Certified correlations of the spin-½ Heisenberg two-leg ladder with ring exchange

Each cell n ∈ ℤ has spins aₙ and bₙ of length ½ (ħ = 1), and

H = Σₙ [aₙ·aₙ₊₁ + bₙ·bₙ₊₁ − 0.75 aₙ·bₙ − 0.2 R(aₙ, bₙ, bₙ₊₁, aₙ₊₁)],

where R is the cyclic permutation of four spins plus its inverse. Bound the mean of O = aₙ·aₙ₊₁, averaged over n, in every ground state, and then other correlations.

Bounds, including those on probabilities, are rounded outwards (lower ones down, upper ones up). Widths and probabilities come from the printed bounds.

The spectrum of O runs from −0.75 to 0.25. A matrix-product state of bond dimension χ = 48 has energy at most U = −1.001 per cell. A ground state of H is a trial state for H + tΣₙO, so if that operator's energy is at least L(t), then t⟨O⟩ ≥ L(t) − U.

For t = 2, that operator is the sum of the translates of

K = 1.5 a₁·a₂ + 1.5 a₂·a₃ + 0.5 b₁·b₂ + 0.5 b₂·b₃ + 0.1 a₁·b₁ − 0.95 a₂·b₂ + 0.1 a₃·b₃ − 0.1 R(a₁, b₁, b₂, a₂) − 0.1 R(a₂, b₂, b₃, a₃).

The sectors of K begin at −2.078 for total spin 0, −2.0834 for 1, −1.245 for 2 and 0.4125 for 3. So ⟨O⟩ ≥ (−2.084 + 1.001)/2 ≥ −0.542.

For t = −1, take

K = 0.5 b₁·b₂ + 0.5 b₂·b₃ − 0.75 a₂·b₂ − 0.1 R(a₁, b₁, b₂, a₂) − 0.1 R(a₂, b₂, b₃, a₃).

The sectors of K begin at −0.607 for total spin 0, −0.6351 for 1, −0.598 for 2 and −0.3375 for 3. So ⟨O⟩ ≤ (−0.636 + 1.001)/(−1) ≤ −0.365.

Averaged over translations, any state's density matrix on the consecutive sites a₁, b₁, a₂, b₂, a₃, b₃, a₄, b₄, a₅, b₅ (written a₁…b₅) has equal marginals on its first and last eight spins. Minimizing the energy over all such matrices, at round values of t picked with hindsight from the optimization below, gives:

t | L(t) | ⟨O⟩
−2 | −0.756 | ≤ −0.122
−1 | −0.592 | ≤ −0.409
−0.5 | −0.810 | ≤ −0.382
5 | −3.335 | ≥ −0.467
10 | −5.661 | ≥ −0.466
20 | −10.325 | ≥ −0.467

With t optimized for each side, and shown rounded, the interval closes as follows. Each row rests on separate certificates, which are not printed. At infinite t, H drops out, which leaves a bound on O alone, such as an end of its spectrum. Widths are fractions of the operator's spectral range.

best cluster tried of each length, by L(0) | L(0) | best t (lower, upper) | ⟨O⟩ | width | time
a₁…b₂ | −1.701 | ∞, −1.293 | −0.75 to −0.209 | 54% | 0.04 s
a₁…a₃ | −1.359 | ∞, −1.299 | −0.501 to −0.209 | 29% | 0.04 s
a₁…b₃ | −1.097 | ∞, −1.01 | −0.501 to −0.385 | 12% | 0.07 s
a₁…a₄ | −1.096 | ∞, −1.05 | −0.501 to −0.388 | 11% | 0.08 s
a₁…b₄ | −1.096 | ∞, −1.064 | −0.501 to −0.389 | 11% | 0.1 s
a₁…a₅ | −1.061 | ∞, −1.03 | −0.468 to −0.397 | 7.1% | 0.2 s
a₁…b₅ | −1.035 | 10.3, −1.0 | −0.466 to −0.409 | 5.7% | 0.9 s

Without any U, a₁…b₅ allows −0.468 to 0.25; with U = −0.687 (χ = 1), −0.468 to −0.110; with U = −0.81 (χ = 2), −0.468 to −0.226; with U = −0.98 (χ = 4), −0.468 to −0.388; with U = −0.9937 (χ = 8), −0.467 to −0.402.

The same method bounds other means. The last two columns, from the density matrix that gives L(0) and from the trial state, are uncertified.

operator | spectral range | proved on a₁…b₅ | width | at L(0) | trial state
aₙ·aₙ₊₁ | 1 | −0.466 to −0.409 | 5.7% | −0.451 | −0.429
aₙ·bₙ | 1 | 0.0007 to 0.205 | 20% | 0.124 | 0.144
R(aₙ, bₙ, bₙ₊₁, aₙ₊₁) | 4 | −0.081 to 0.525 | 15% | 0.195 | 0.173
bₙ·aₙ₊₁ | 1 | −0.258 to −0.0005 | 26% | −0.129 | −0.147
bₙ·aₙ₊₂ | 1 | −0.029 to 0.203 | 23% | 0.112 | 0.121
aₙ·aₙ₊₂ | 1 | 0.094 to 0.246 | 15% | 0.197 | 0.178
bₙ·aₙ₊₃ | 1 | −0.257 to 0.023 | 28% | −0.119 | −0.113
aₙ·aₙ₊₃ | 1 | −0.356 to −0.064 | 29% | −0.212 | −0.146
bₙ·aₙ₊₄ | 1 | −0.125 to 0.228 | 35% | 0.112 | 0.096

These averages over n have consequences. The spins aₙ and aₙ₊₁ are entangled for at least some n, as −0.409 < −0.25, the limit for separable states, and form a singlet with mean probability 65.9 to 71.6%. The signs of ⟨R(aₙ, bₙ, bₙ₊₁, aₙ₊₁)⟩, ⟨bₙ·aₙ₊₂⟩, ⟨bₙ·aₙ₊₃⟩ and ⟨bₙ·aₙ₊₄⟩ stay open.